Casimir inequalities for the spin-(1, ½, ½, ½, ½) Heisenberg chain of corner-sharing octahedra

Each cell n ∈ ℤ has spins aₙ, bₙ, cₙ, dₙ and fₙ of lengths 1, ½, ½, ½ and ½ (ħ = 1), and

H = Σₙ [aₙ·bₙ + aₙ·cₙ + aₙ·dₙ + aₙ·fₙ + bₙ·aₙ₊₁ + cₙ·aₙ₊₁ + dₙ·aₙ₊₁ + fₙ·aₙ₊₁ + bₙ·cₙ + bₙ·dₙ + cₙ·fₙ + dₙ·fₙ].

Bound the ground-state energy per cell, e, in exact rationals by adding angular momenta.

Bounds and percentage ranges are rounded outwards (lower ends down, upper ends up), but a fraction's decimal after ≈ is rounded to the nearest. The gap and percentages come from the printed bounds.

Averaged over n, let x = ⟨aₙ·bₙ + aₙ·cₙ + aₙ·dₙ + aₙ·fₙ + bₙ·aₙ₊₁ + cₙ·aₙ₊₁ + dₙ·aₙ₊₁ + fₙ·aₙ₊₁⟩/8 and y = ⟨bₙ·cₙ + bₙ·dₙ + cₙ·fₙ + dₙ·fₙ⟩/4, so that e = 8x + 4y. A block here is two groups of spins, with one coupling inside each and one between them. The pairs in a group of total length A add up to [A(A + 1) − Σs(s + 1)]/2, and groups of lengths A ≥ B have a scalar product in [−B(A + 1), AB]. A block's lowest level, averaged over its images under the lattice's symmetries, is a linear inequality on the means, and a linear program combines these.

Single bonds give x ≥ −1 and y ≥ −3/4, so e ≥ −8 − 3 = −11.

Blocks of three spins:
- b₁·(a₁ + a₂) ≥ −½×(2 + 1), so x ≥ −3/4 (the last optimum had −1).
- With b₁ + c₁ of length 0 or 1, a₁·(b₁ + c₁) + 2 b₁·c₁ is at least 0 − 3/2 = −3/2 or −2 + 1/2 = −3/2, so x + y ≥ −3/4 (was −7/4).
Then e = 4x + 4(x + y) ≥ −3 − 3 = −6. An optimal point is x = −3/4, y = 0.

Blocks of four spins:
- With b₁ + c₁ of length 0 or 1, (a₁ + a₂)·(b₁ + c₁) + 3 b₁·c₁ is at least 0 − 9/4 = −9/4 or −3 + 3/4 = −9/4, so 4x + 3y ≥ −9/4 (was −3).
Then e = (8/3)x + (4/3)(4x + 3y) ≥ −2 − 3 = −5. An optimal point is x = −3/4, y = 1/4. Such blocks of five gain nothing in x and y alone.

Blocks of six spins:
- a₂·(b₁ + c₁ + d₁ + f₁ + b₂) ≥ −1×(5/2 + 1), so x ≥ −7/10 (was −3/4).
Then e = (8/3)x + (4/3)(4x + 3y) ≥ −28/15 − 3 = −73/15 ≈ −4.8667. An optimal point is x = −7/10, y = 11/60.

Bring in the uncoupled p = ⟨bₙ·fₙ + cₙ·dₙ⟩/2, q = ⟨bₙ·fₙ₊₁ + cₙ·dₙ₊₁ + dₙ·cₙ₊₁ + fₙ·bₙ₊₁⟩/4, r = ⟨bₙ·cₙ₊₁ + bₙ·dₙ₊₁ + cₙ·bₙ₊₁ + cₙ·fₙ₊₁ + dₙ·bₙ₊₁ + dₙ·fₙ₊₁ + fₙ·cₙ₊₁ + fₙ·dₙ₊₁⟩/8 and t = ⟨bₙ·bₙ₊₁ + cₙ·cₙ₊₁ + dₙ·dₙ₊₁ + fₙ·fₙ₊₁⟩/4, which must cancel in the end:
- With b₁ + c₁ + d₁ + f₁ + b₂ of length ½, 3/2 or 5/2, 5 a₂·(b₁ + c₁ + d₁ + f₁ + b₂) + 2 (b₁·c₁ + b₁·d₁ + b₁·f₁ + b₁·b₂ + c₁·d₁ + c₁·f₁ + c₁·b₂ + d₁·f₁ + d₁·b₂ + f₁·b₂) is at least −5 − 3 = −8, −25/2 + 0 = −25/2 or −35/2 + 5 = −25/2, so 25x + 8y + 4p + 2q + 4r + 2t ≥ −25/2.
- With b₁ + c₁ + d₁ + f₁ and b₂ + c₂ of lengths (0, 0), (0, 1), (1, 0), (1, 1), (2, 0) or (2, 1), −2 (b₂ + c₂)·(b₁ + c₁ + d₁ + f₁) + b₁·c₁ + b₁·d₁ + b₁·f₁ + c₁·d₁ + c₁·f₁ + d₁·f₁ + b₂·c₂ is at least −9/4, −5/4, −5/4, −9/4, 3/4 or −9/4, so 5y + 2p − 4q − 8r − 4t ≥ −9/4.
- c₁·d₁ ≤ ½×½, so p ≤ 1/4.
Then e = (16/33)(4x + 3y) + (8/33)(25x + 8y + 4p + 2q + 4r + 2t) + (4/33)(5y + 2p − 4q − 8r − 4t) − (40/33)p ≥ −12/11 − 100/33 − 3/11 − 10/33 = −155/33 ≈ −4.6970. An optimal point is x = −7/11, y = 13/132, p = 1/4, q = 37/198, r = 89/396, t = 23/132.

All two-group blocks of up to six among nine consecutive spins (ordered a₁, b₁, c₁, d₁, f₁, a₂, …), with 10 unknowns, stay at −155/33. The uncoupled p, q, r and t were picked with hindsight, by trying subsets of the means in this program's certificate.

From above, take products of blocks in which two groups at full length are coupled to their least total spin. The projection theorem gives the moments, and a bond between blocks has their product. Periods of 1 and 2 cells were searched.
- Single spins, repeated every cell: point a₁ up and b₁, c₁, d₁, f₁ down. Then x = −1/2 and y = 1/4, so e ≤ −3.
- Pairs: nothing lower was found.
- Up to four spins, repeated every two cells: couple a₁ + a₂ (spin 2) with c₁ + d₁ (spin 1) to total spin 1, pointing up, so that, for example, ⟨a₁·c₁⟩ = −3/4, ⟨aᶻ₁⟩ = 3/4 and ⟨cᶻ₁⟩ = −1/4; couple c₂ + d₂ (spin 1) with f₂ to total spin ½, pointing down, so that, for example, ⟨c₂·f₂⟩ = −1/2, ⟨cᶻ₂⟩ = −1/3 and ⟨fᶻ₂⟩ = 1/6; point b₁, f₁, b₂ down. Then x = (−6×3/8 + 2×1/8 − 4×3/4 − 4×1/4)/16 = −3/8 and y = (4×1/8 + 2×1/6 − 2×1/2)/8 = −1/48, so e ≤ −37/12 ≈ −3.0833.

Numerically, weighted clusters of 11 spins certify e ≥ −4.000 (1 s for the best cluster tried), and a matrix-product state of bond dimension 32 certifies e ≤ −3.893 (1 s). The gap between the rational bounds −155/33 and −37/12 is 1.61, about 41% of |e| ≈ 3.893. By the numerical bounds, the rational lower bound's own error is 43 to 50% of that gap.

The matrix-product state has x = −0.6117, y = 0.2500, p = 0.2500, q = 0.2292, r = 0.2292 and t = 0.2292 (uncertified). Its excess over −155/33 is the sum of each inequality's slack times its multiplier:

inequality | slack | multiplier | product
4x + 3y ≥ −9/4 | 0.5532 | 16/33 | 0.2682
25x + 8y + 4p + 2q + 4r + 2t ≥ −25/2 | 2.0411 | 8/33 | 0.4948
5y + 2p − 4q − 8r − 4t ≥ −9/4 | 0.3328 | 4/33 | 0.0403
p ≤ 1/4 | 0.0000 | 40/33 | 0.0000

These products, from the rounded means, add up to 0.8033.

With coupling J on the y bonds, e = 8x + 4Jy. Keep to coupled pairs. Other blocks then matter too:
- b₁·(c₁ + d₁) ≥ −½×(1 + 1), so y ≥ −1/2.

J | optimal x, y | e ≥
0 to 3/2 | −7/10, 11/60 | −28/5 + (11/15)J
3/2 to 4 | −3/16, −1/2 | −3/2 − 2J